Bounds on the magnetization curve of the mixed-spin (1, 1/2) Heisenberg antiferromagnet on the bond-decorated square-octagon lattice, J = (1/2, 1)

Spins 1 (A sites) and 1/2 (B and C sites) sit on the infinite square-octagon lattice with an extra site on every bond. Its 2D cell has ten sites (A1 to A4, B1 to B4, C1, C2), and C1(0,1) is C1 shifted by (0,1) cells. Each cell's twelve bonds form two symmetry classes:
class 1, J₁ = 1/2: A1–B1, A1–B2, A2–B1, A2–B3, A3–B3, A3–B4, A4–B2, A4–B4 (making octagons)
class 2, J₂ = 1: A1–C1, A2–C2, A3–C1(0,1), A4–C2(1,0) (making three-site paths)
H = Σ J Sᵢ·Sⱼ − h Σ Sᶻᵢ counts each bond once, with ħ = 1. Bound the ground-state energy per site e at every h ≥ 0, and the field h* at which all spins become polarized.

Decimal bounds and ranges are rounded outwards (lower ends down, upper ends up). Gaps come from the rounded bounds.

Let c₁, c₂ be the mean of ⟨S·S⟩ over each class, and m that of ⟨Sᶻ⟩, which by site letter is m = (2/5)m(A) + (2/5)m(B) + (1/5)m(C). Then e = (2/5)c₁ + (2/5)c₂ − hm. A piece with total spin T has Tᶻ ≤ T, so any rising line under its levels, plotted against T, is an operator inequality in Tᶻ. Averaged over the piece's symmetry copies, it holds for these means in any state. S₁, S₂, … are a piece's spins as listed, and a sum of spins shares its letter with its quantum number.

The bond B1–A1 has levels −1, 1/2 at T = 1/2, 3/2, so c₁ ≥ max[−1, (3/2)m(A) + (3/2)m(B) − 7/4].
The bond C1–A1 likewise gives c₂ ≥ max[−1, (3/2)m(A) + (3/2)m(C) − 7/4].
(a) On the two-arm star {A1, B1, C1}, K = S₂+S₃ and T = S₁+K give S₁·K = (1/2)T(T+1) − (1/2)K(K+1) − 1. Its lowest level for each T is −2, −1, 1 at T = 0, 1, 2, and Tᶻ averages to m(A) + m(B) + m(C). So
  c₁ + c₂ ≥ max[−2, m(A) + m(B) + m(C) − 2, 2m(A) + 2m(B) + 2m(C) − 3].
(b) On the two-arm star {C1, A1, A3(0,−1)}, K = S₂+S₃ and T = S₁+K give S₁·K = (1/2)T(T+1) − (1/2)K(K+1) − 3/8. Its lowest level for each T is −1, −3/2, 1 at T = 1/2, 3/2, 5/2, and Tᶻ averages to 2m(A) + m(C). So
  2c₂ ≥ max[−3/2, 5m(A) + (5/2)m(C) − 21/4].
(c) The two-arm star {B1, A1, A2} has the levels of (b), and Tᶻ averages to 2m(A) + m(B). So
  2c₁ ≥ max[−3/2, 5m(A) + (5/2)m(B) − 21/4].

Minimizing e under these, with c₁ ≤ 1/2, c₂ ≤ 1/2, |m(A)| ≤ 1, |m(B)| ≤ 1/2 and |m(C)| ≤ 1/2, gives a broken line:
h | optimal c₁, c₂ | optimal m(A), m(B), m(C) | e ≥
0 to 6/5 | −3/4, −3/4 | 1/6, 1/2, −1/6 | −3/5 − (7/30)h
6/5 to 12/7 | −1/4, −3/4 | 2/3, 1/3, 0 | −2/5 − (2/5)h
12/7 to 3 | 1/12, −3/4 | 13/18, 1/2, −1/18 | −4/15 − (43/90)h
above 3 | 1/2, 1/2 | 1, 1/2, 1/2 | 2/5 − (7/10)h
As e is concave in h, and its slope is at least −7/10, only the corners need proof, each by a positive combination of the inequalities:
  h = 0: e = (2/5)c₂ + (2/5)c₁ ≥ −3/10 − 3/10 = −3/5
  h = 6/5: e = (2/25)(2c₁ − 3m(A) − 3m(B)) + (6/25)(c₁ + c₂ − m(A) − m(B) − m(C)) + (4/25)c₂ ≥ −7/25 − 12/25 − 3/25 = −22/25
  h = 12/7: e = (4/35)(2c₁ − 3m(A) − 3m(B)) + (6/35)(c₁ + c₂ − 2m(A) − 2m(B) − 2m(C)) + (8/35)c₂ ≥ −2/5 − 18/35 − 6/35 = −38/35
  h = 3: e = (3/5)(−m(B)) + (1/5)(2c₁ − 3m(A) − 3m(B)) + (1/5)(2c₂ − 3m(A) − 3m(C)) ≥ −3/10 − 7/10 − 7/10 = −17/10

Trial states give upper bounds. In the cone state the spins have azimuth 0° at A1, 0° at A2, 0° at A3, 0° at A4, 180° at B1, 180° at B2, 180° at B3, 180° at B4, 180° at C1, 180° at C2 in every cell, and one polar angle θ. So e ≤ −(2/5) sin²θ + (2/5) cos²θ − (7/10)h cos θ, which is least at cos θ = (7/16)h, up to 1.
State 1 has C1 and C2 down and the rest up: c₁ = 1/2, c₂ = −1/2 and m = 1/2, so e ≤ −(1/2)h.
State 2 has all spins up: c₁ = 1/2, c₂ = 1/2 and m = 7/10, so e ≤ 2/5 − (7/10)h.

The pieces are added one at a time below. Gaps are relative to 0.400, the size of the trial energy at h = 0. The last column is what the inequalities allow once e is at most the trial energy, before that is rounded.
h | e ≥ from bonds | with (a) | with (b) | with (c) | e ≤ | gap | m over its saturated value
0 | −0.800 | −0.800 | −0.700 | −0.600 | −0.400 (cone) | 50% | ≤ 0.58
0.5 | −0.950 | −0.850 | −0.775 | −0.717 | −0.438 (cone) | 70% | ≤ 0.73
1 | −1.100 | −0.900 | −0.850 | −0.834 | −0.553 (cone) | 70% | ≤ 0.82
1.5 | −1.250 | −1.050 | −1.000 | −1.000 | −0.750 (state 1) | 63% | 0.14 to 0.91
2 | −1.400 | −1.267 | −1.223 | −1.223 | −1.012 (cone) | 53% | 0.29 to 0.99
2.5 | −1.550 | −1.484 | −1.462 | −1.462 | −1.350 (state 2) | 28% | 0.51 to 1.00

Above h = 3 the lower bound equals the polarized state's energy, so h* ≤ 3. The cone is lower than that state up to h = 16/7. Small tilts εu, with u = −2, −2, −2, −2, 1, 1, 1, 1, 6, 6 on A1, A2, A3, A4, B1, B2, B3, B4, C1, C2, do better. As Σ(uᵢ − uⱼ)² is 72 and 256 by class, they change a cell's energy by ε²/2 times hΣSᵢuᵢ² − ΣJSᵢSⱼ(uᵢ − uⱼ)² = 54h − 146, which is negative for h < 73/27. So 2.703 ≤ h* ≤ 3.000.